Tangent bounds for a 2D quantum dot with 9 electrons (5 up, 4 down) at coupling 1/2

In the 2D continuum and in oscillator units, 9 electrons (5 up, 4 down) have H = Σ (pᵢ² + rᵢ²)/2 + Σ 1/(2rᵢⱼ), with 36 pairs. Bound the lowest energy E.

Final and intermediate bounds are rounded outwards (lower ones down, upper ones up), with their coefficients rounded in the safe direction. Gaps come from the printed bounds.

1. No repulsion. The shells hold 1, 2, 2 up and 1, 2, 1 down, with ten quanta in all, so E ≥ 10 + 9 = 19.

2. One tangent. 1/r is convex in r², so 1/r ≥ 3/(2d) − r²/(2d³) for any d > 0, which leaves a solvable oscillator. The sum of rᵢⱼ² is the particle number times the sum of squared distances from the centre of mass, so only the relative modes soften, to a frequency Ω. Here Ω² = 1 − 4.5/d³ and the constant is 27/d. Filling shells, the relative modes give at least 18Ω. At and near the optimized d:
d = 2.1: Ω = √(1 − 4.5/2.1³) ≥ 0.7170 and E ≥ 1 + 18·0.7170 + 27/2.1 ≥ 26.763
d = 2.36: Ω = √(1 − 4.5/2.36³) ≥ 0.8109 and E ≥ 1 + 18·0.8109 + 27/2.36 ≥ 27.036
d = 2.9: Ω = √(1 − 4.5/2.9³) ≥ 0.9030 and E ≥ 1 + 18·0.9030 + 27/2.9 ≥ 26.564

3. A determinant. Fill the unit oscillator's orbitals, labelled by right and left circular quanta: (0,0) (1,0) (0,1) (2,0) (0,2) for spin up; (0,0) (1,0) (0,1) (2,0) for spin down. The pair distribution follows from the form factors ⟨a|e^(ik·r)|b⟩, quoted without e^(−x/2), where x = k²/2. Each mode contributes the Laguerre polynomial Lₙ(y) on the diagonal, and the squared modulus (m!/n!)y^(n−m)[Lₘ^(n−m)(y)]² between m < n quanta, with y = x/2. The squared form factors between different orbitals are x/2 for (0,0)(1,0), (0,0)(0,1); x²/8 for (0,0)(2,0), (0,0)(0,2); x²/4 for (1,0)(0,1); x − x²/2 + x³/16 for (1,0)(2,0), (0,1)(0,2); x³/16 for (1,0)(0,2), (0,1)(2,0); x⁴/64 for (2,0)(0,2).
The diagonal form factors sum to 9 − 5x + 3x²/8, whose square is 81 − 90x + 127x²/4 − 15x³/4 + 9x⁴/64.
Exchange removes the sum of all squared moduli, 5 + 2x² + x⁴/16 (spin up) and 4 + 3x²/2 + x⁴/64 (spin down).
Halving the rest, Σ⟨e^(ik·rᵢⱼ)⟩ = (36 − 45x + 113x²/8 − 15x³/8 + x⁴/32)e^(−x). By Fourier transformation, xʲe^(−x) adds to ⟨rˢ⟩ the Gaussian's value times (−s/2)(1 − s/2)…(j − 1 − s/2).
In Σ⟨1/rᵢⱼ⟩ the powers of x count as 1, 1/2, 3/4, 15/8, … times √(π/2), which gives (36 − 45/2 + 339/32 − 225/64 + 105/512)·√(π/2) ≤ 26.048.
No particle can lose a quantum, so the centre of mass is in its ground state, and the relative motion has the oscillator energy 10 + 8 = 18, half of it kinetic.

4. The upper bound. Stretching only the relative coordinates by t gives ⟨H⟩ ≤ 1 + 9/t² + 9t² + 13.024/t. At t = 1.17, E ≤ 31.027.

Result: 27.036 ≤ E ≤ 31.027. The gap is 33.2% of the trial energy's rise above step 1, 12.027. The trial state's pairs have an rms distance of 1.17·√(9·18/36) ≈ 2.48 and a mean 1/r of 0.618, where step 2's tangent at d = 2.36 credits them with 0.402.

The single tangent and the same determinant at other couplings, with gaps relative to the upper bound's rise above 19:
Coupling 0.1: 20.6770 ≤ 1 + 18·√(1 − 0.9/2.2³) + 5.4/2.2 ≤ E ≤ 1 + 9(1.036² + 1/1.036²) + 2.6048/1.036 ≤ 21.5594, a gap of 34.5%
Coupling 0.3: 23.923 ≤ 1 + 18·√(1 − 2.7/2.27³) + 16.2/2.27 ≤ E ≤ 1 + 9(1.1² + 1/1.1²) + 7.8144/1.1 ≤ 26.433, a gap of 33.8%
Coupling 0.75: 30.771 ≤ 1 + 18·√(1 − 6.75/2.46³) + 40.5/2.46 ≤ E ≤ 1 + 9(1.24² + 1/1.24²) + 19.536/1.24 ≤ 36.447, a gap of 32.5%
Coupling 1.25: 37.792 ≤ 1 + 18·√(1 − 11.25/2.66³) + 67.5/2.66 ≤ E ≤ 1 + 9(1.36² + 1/1.36²) + 32.56/1.36 ≤ 46.454, a gap of 31.6%
Coupling 2.5: 53.45 ≤ 1 + 18·√(1 − 22.5/3.1³) + 135/3.1 ≤ E ≤ 1 + 9(1.6² + 1/1.6²) + 65.12/1.6 ≤ 68.26, a gap of 30.1%

Second case. 9 electrons (5 up, 4 down) have H = Σ (pᵢ² + rᵢ²)/2 + Σ 4/rᵢⱼ, with 36 pairs.

1. No repulsion. As in the last case.

2. One tangent. Here Ω² = 1 − 36/d³ and the constant is 216/d. Filling shells, the relative modes give at least 18Ω. At and near the optimized d:
d = 3.47: Ω = √(1 − 36/3.47³) ≥ 0.3719 and E ≥ 1 + 18·0.3719 + 216/3.47 ≥ 69.94
d = 4.3: Ω = √(1 − 36/4.3³) ≥ 0.7397 and E ≥ 1 + 18·0.7397 + 216/4.3 ≥ 64.54

3. A determinant. As in the last case.

4. The upper bound. Stretching only the relative coordinates by t gives ⟨H⟩ ≤ 1 + 9/t² + 9t² + 104.20/t. At t = 1.85, E ≤ 90.76.

Result: 69.94 ≤ E ≤ 90.76. The gap is 29.0% of the trial energy's rise above step 1, 71.76. The trial state's pairs have an rms distance of 1.85·√(9·18/36) ≈ 3.92 and a mean 1/r of 0.391, where step 2's tangent at d = 3.47 credits them with 0.248.

The single tangent and the same determinant at other couplings, with gaps relative to the upper bound's rise above 19:
Coupling 0.8: 31.497 ≤ 1 + 18·√(1 − 7.2/2.5³) + 43.2/2.5 ≤ E ≤ 1 + 9(1.25² + 1/1.25²) + 20.8384/1.25 ≤ 37.494, a gap of 32.4%
Coupling 2.4: 52.28 ≤ 1 + 18·√(1 − 21.6/3.05³) + 129.6/3.05 ≤ E ≤ 1 + 9(1.6² + 1/1.6²) + 62.5152/1.6 ≤ 66.63, a gap of 30.1%
Coupling 6: 89.46 ≤ 1 + 18·√(1 − 54/3.9³) + 324/3.9 ≤ E ≤ 1 + 9(2.1² + 1/2.1²) + 156.288/2.1 ≤ 117.16, a gap of 28.2%
Coupling 10: 123.48 ≤ 1 + 18·√(1 − 90/4.55³) + 540/4.55 ≤ E ≤ 1 + 9(2.5² + 1/2.5²) + 260.48/2.5 ≤ 162.89, a gap of 27.4%
Coupling 20: 193.4 ≤ 1 + 18·√(1 − 180/5.7³) + 1080/5.7 ≤ E ≤ 1 + 9(3.1² + 1/3.1²) + 520.96/3.1 ≤ 256.5, a gap of 26.6%